Bazley's bounds for two particles on a sphere around a magnetic monopole, with softened dipolar repulsion

Two charged particles on a sphere that is pierced evenly by four flux quanta have H = ½(π₁² + π₂²) + V, with V = 30/(1 + r³) along the chord r, for unit radius. The π are kinetic momenta, every Landau level is kept, and there is no Zeeman term. E is the lowest level with total angular momentum 0, whose states are spatially symmetric.

Bounds are rounded outwards (lower ones down, upper ones up). Gaps come from the printed numbers.

Write the state as f(r) times the free state in the lowest Landau level. On f, H = 2 + K + V, and means ⟨…⟩ have the weight r⁹ on [0, 2]. Here Krᵏ = ¼k(k + 10) rᵏ − k(k + 8) rᵏ⁻², so Kr² = −20 + 6r² and Kr⁴ = −48r² + 14r⁴. ⟨Krᵏ⟩ = 0 and ⟨r⟩ = 20/11 give ⟨r²⟩ = 10/3, ⟨r³⟩ = 80/13, ⟨r⁴⟩ = 80/7, ⟨r⁵⟩ = 64/3, ⟨r⁶⟩ = 40, ⟨r⁷⟩ = 1280/17, ⟨r⁸⟩ = 1280/9, ⟨r⁹⟩ = 5120/19 and ⟨r¹¹⟩ = 20480/21.

K has eigenfunctions f₀ = 1, f₁ = 1 − (3/10)r² and f₂ = 1 − (7/10)r² + (7/60)r⁴, at 0, 6 and 14, and ⟨f₁²⟩ = ⟨1 − (3/5)r² + (9/100)r⁴⟩ = 1 − 2 + 36/35 = 1/35 and ⟨f₂²⟩ = ⟨1 − (7/5)r² + (217/300)r⁴ − (49/300)r⁶ + (49/3600)r⁸⟩ = 1 − 14/3 + 124/15 − 98/15 + 784/405 = 1/405. If P projects on the first n, Schwarz's inequality gives Bazley's V ≥ P(PV⁻¹P)⁻¹P. K plus this smaller operator is an n × n matrix with all other levels untouched, so its levels are lower bounds. V⁻¹ = (1 + r³)/30 needs
⟨f₀|1 + r³|f₀⟩ = ⟨1 + r³⟩ = 1 + 80/13 = 93/13
⟨f₀|1 + r³|f₁⟩ = ⟨1 − (3/10)r² + r³ − (3/10)r⁵⟩ = 1 − 1 + 80/13 − 32/5 = −16/65
⟨f₁|1 + r³|f₁⟩ = ⟨1 − (3/5)r² + r³ + (9/100)r⁴ − (3/5)r⁵ + (9/100)r⁷⟩ = 1229/7735
⟨f₀|1 + r³|f₂⟩ = ⟨1 − (7/10)r² + r³ + (7/60)r⁴ − (7/10)r⁵ + (7/60)r⁷⟩ = 16/3315
⟨f₁|1 + r³|f₂⟩ = ⟨1 − r² + r³ + (49/150)r⁴ − r⁵ − (7/200)r⁶ + (49/150)r⁷ − (7/200)r⁹⟩ = −944/62985
⟨f₂|1 + r³|f₂⟩ = ⟨1 − (7/5)r² + r³ + (217/300)r⁴ − (7/5)r⁵ − (49/300)r⁶ + (217/300)r⁷ + (49/3600)r⁸ − (49/300)r⁹ + (49/3600)r¹¹⟩ = 21143/1700595.
Normalized, V⁻¹ ≈ [[0.2385, −0.04854, 0.003238], [−0.04854, 0.1854, −0.05948], [0.003238, −0.05948, 0.1678]], which is inverted before rounding.
n = 1 gives the level 30/(93/13) ≈ 4.194 < 6, so E − 2 ≥ 4.193.
For n = 2, inverting and adding K gives [[4.430, 1.160], [1.160, 11.698]], with lowest eigenvalue 8.064 − √(3.634² + 1.160²) ≈ 4.249 < 14, so E − 2 ≥ 4.249.
For n = 3, inverting and adding K gives [[4.450, 1.284, 0.369], [1.284, 12.457, 2.264], [0.369, 2.264, 20.753]], with lowest eigenvalue 4.249 < 24, so E − 2 ≥ 4.249.

Rayleigh–Ritz in the same functions gives upper bounds. Here are the bounds on E − 2, with gaps relative to V's shift of this level, about 4.25.
n | lower | upper | gap
1 | 4.193 | 4.452 | 6.1%
2 | 4.249050 | 4.249107 | 0.0013%
4 | 4.2490864 | 4.2490927 | 0.00015%
8 | 4.24909102698 | 4.24909102725 | 6.4×10⁻⁹%
Altogether 6.24909102698 ≤ E ≤ 6.24909102725.